Uncertainty principles compared for a linear-plus-quadratic potential in five dimensions

(a) A particle in five dimensions has H = −∇² + V with V = 4r² + 9r (ħ²/2m = 1). E₀ is its lowest energy. Find which inequalities for the kinetic energy T bound E₀, and how well.
(b) E₀ is its lowest energy with angular momentum ℓ = 1. The rest is as in (a).
(c) E₀ is its lowest energy with angular momentum ℓ = 3. The rest is as in (a).

Bounds are rounded outwards (lower ones down, upper ones up). Gaps and percentages come from the rounded numbers as printed.

(a) The ground state has no node, so work among radial states. Here ∇²ψ = ψ″ + 4ψ′/r, with weight r⁴.

The radial field r^q has divergence (q + 4)r^(q − 1), so Cauchy–Schwarz gives 4T⟨r^(2q)⟩ ≥ (q + 4)²⟨r^(q − 1)⟩². The power means ⟨r^k⟩^(1/k) grow with k.

Hardy, q = −1. T ≥ (9/4)⟨1/r²⟩, so H ≥ U = 4r² + 9r + 9/(4r²), and
  r²(U − 51/4) = 4r⁴ + 9r³ − 51r²/4 + 9/4 = (r − 2/3)²(4r² + 43r/3 + 1949/468) + (49/117)(r − 41/42)² ≥ 0
gives E₀ ≥ 51/4 = 12.75.

Coulomb, q = 0. With s = 1/⟨1/r⟩, T ≥ 4/s², while ⟨r²⟩ ≥ s² and ⟨r⟩ ≥ s. So ⟨H⟩ ≥ F = 4s² + 9s + 4/s², and
  s²(F − 16) = 4s⁴ + 9s³ − 16s² + 4 = (s − 4/5)²(4s² + 77s/5 + 136/25) + (16/25)(s − 9/10)² ≥ 0
gives E₀ ≥ 16.

Intermediate, q = 1/2. With s = ⟨r⟩, ⟨1/√r⟩² ≥ 1/s and T ≥ 81/(16s²), while ⟨r²⟩ ≥ s² and ⟨r⟩ = s. So ⟨H⟩ ≥ F = 4s² + 9s + 81/(16s²), and
  s²(F − 35/2) = 4s⁴ + 9s³ − 35s²/2 + 81/16 = s(s − 7/8)²(4s + 16) + (119/16)(s − 14/17)² + 5/272 ≥ 0
gives E₀ ≥ 35/2 = 17.5.

Heisenberg, q = 1. With s = √⟨r²⟩, T ≥ 25/(4s²). But ⟨r⟩ ≤ s points the wrong way for 9r, so the minimum of 4s² + 9s + 25/(4s²), about 19.05, is not shown to be a bound. Numerically it lies above E₀.

Upper bound. The mean energy of any trial state is at least E₀. The state ψ = e^(−a²r²/2) has ⟨rⁿ⁺²⟩/⟨rⁿ⟩ = (n + 5)/(2a²) and ⟨r⟩ = 8/(3√π·a), and kinetic energy 5a²/2. So ⟨H⟩ = 5a²/2 + 10/a² + 24/(√π·a), which has a minimum near a = 1.71, and a = 7/4 gives E₀ ≤ 245/32 + 160/49 + 96/(7√π) < 18.66.

So 17.50 ≤ E₀ ≤ 18.66, a gap of 6.2% of the zero-point energy. Numerically (uncertified) E₀ ≈ 18.637. On the same scale the lower bounds 12.75, 16.00 and 17.50 miss it by 32%, 14% and 6.1%, and the upper by 0.12%.

(b) Writing ψ = rYf(r), with Y a spherical harmonic, makes f a radial function in 7 dimensions, with ∇²f = f″ + 6f′/r and weight r⁶.

The radial field r^q has divergence (q + 6)r^(q − 1), so Cauchy–Schwarz gives 4T⟨r^(2q)⟩ ≥ (q + 6)²⟨r^(q − 1)⟩².

Hardy, q = −1. T ≥ (25/4)⟨1/r²⟩, so H ≥ U = 4r² + 9r + 25/(4r²), and
  r²(U − 571/30) = 4r⁴ + 9r³ − 571r²/30 + 25/4 = (r − 11/12)²(4r² + 49r/3 + 141/20) + (1/2)(r − 4/5)² + r/2160 + 29/4800 ≥ 0
gives E₀ ≥ 571/30 > 19.033.

Coulomb, q = 0. With s = 1/⟨1/r⟩, T ≥ 9/s², while ⟨r²⟩ ≥ s² and ⟨r⟩ ≥ s. So ⟨H⟩ ≥ F = 4s² + 9s + 9/s², and
  s²(F − 175/8) = 4s⁴ + 9s³ − 175s²/8 + 9 = (s − 1)²(4s² + 17s + 7) + (9/8)(s − 4/3)² ≥ 0
gives E₀ ≥ 175/8 = 21.875.

Intermediate, q = 1/2. With s = ⟨r⟩, ⟨1/√r⟩² ≥ 1/s and T ≥ 169/(16s²), while ⟨r²⟩ ≥ s² and ⟨r⟩ = s. So ⟨H⟩ ≥ F = 4s² + 9s + 169/(16s²), and
  s²(F − 187/8) = 4s⁴ + 9s³ − 187s²/8 + 169/16 = (s − 13/12)²(4s² + 53s/3 + 1559/360) + (529/90)(s − 533/552)² ≥ 0
gives E₀ ≥ 187/8 = 23.375.

Heisenberg, q = 1. With s = √⟨r²⟩, T ≥ 49/(4s²). But ⟨r⟩ ≤ s points the wrong way for 9r, so the minimum of 4s² + 9s + 49/(4s²), about 24.86, is not shown to be a bound. Numerically it lies above E₀.

Upper bound. The state f = e^(−a²r²/2) has ⟨rⁿ⁺²⟩/⟨rⁿ⟩ = (n + 7)/(2a²) and ⟨r⟩ = 16/(5√π·a), and kinetic energy 7a²/2. So ⟨H⟩ = 7a²/2 + 14/a² + 144/(5√π·a), which has a minimum near a = 1.68, and a = 5/3 gives E₀ ≤ 175/18 + 126/25 + 432/(25√π) < 24.512.

So 23.375 ≤ E₀ ≤ 24.512, a gap of 4.6% of the height above the bottom of the well. Numerically (uncertified) E₀ ≈ 24.5006. On the same scale the lower bounds 19.033, 21.875 and 23.375 miss it by 22%, 11% and 4.6%, and the upper by 0.047%.

(c) Writing ψ = r³Yf(r), with Y a spherical harmonic, makes f a radial function in 11 dimensions, with ∇²f = f″ + 10f′/r and weight r¹⁰.

The radial field r^q has divergence (q + 10)r^(q − 1), so Cauchy–Schwarz gives 4T⟨r^(2q)⟩ ≥ (q + 10)²⟨r^(q − 1)⟩².

Hardy, q = −1. T ≥ (81/4)⟨1/r²⟩, so H ≥ U = 4r² + 9r + 81/(4r²), and
  r²(U − 121/4) = 4r⁴ + 9r³ − 121r²/4 + 81/4 = r(r − 5/4)²(4r + 19) + 11(r − 475/352)² + 2471/11264 ≥ 0
gives E₀ ≥ 121/4 = 30.25.

Coulomb, q = 0. With s = 1/⟨1/r⟩, T ≥ 25/s², while ⟨r²⟩ ≥ s² and ⟨r⟩ ≥ s. So ⟨H⟩ ≥ F = 4s² + 9s + 25/s², and
  s²(F − 265/8) = 4s⁴ + 9s³ − 265s²/8 + 25 = (s − 11/8)²(4s² + 20s + 125/23) + (3267/368)(s − 85/66)² ≥ 0
gives E₀ ≥ 265/8 = 33.125.

Intermediate, q = 1/2. With s = ⟨r⟩, ⟨1/√r⟩² ≥ 1/s and T ≥ 441/(16s²), while ⟨r²⟩ ≥ s² and ⟨r⟩ = s. So ⟨H⟩ ≥ F = 4s² + 9s + 441/(16s²), and
  s²(F − 69/2) = 4s⁴ + 9s³ − 69s²/2 + 441/16 = (s − 7/5)²(4s² + 101s/5 + 583/50) + (64/25)(s − 217/160)² ≥ 0
gives E₀ ≥ 69/2 = 34.5.

Heisenberg, q = 1. With s = √⟨r²⟩, T ≥ 121/(4s²). But ⟨r⟩ ≤ s points the wrong way for 9r, so the minimum of 4s² + 9s + 121/(4s²), about 35.84, is not shown to be a bound. Numerically it lies above E₀.

Upper bound. The state f = e^(−a²r²/2) has ⟨rⁿ⁺²⟩/⟨rⁿ⟩ = (n + 11)/(2a²) and ⟨r⟩ = 256/(63√π·a), and kinetic energy 11a²/2. So ⟨H⟩ = 11a²/2 + 22/a² + 256/(7√π·a), which has a minimum near a = 1.63, and a = 13/8 gives E₀ ≤ 1859/128 + 1408/169 + 2048/(91√π) < 35.5522.

So 34.5000 ≤ E₀ ≤ 35.5522, a gap of 3.0% of the height above the bottom of the well. Numerically (uncertified) E₀ ≈ 35.54421. On the same scale the lower bounds 30.2500, 33.1250 and 34.5000 miss it by 15%, 6.8% and 2.9%, and the upper by 0.022%.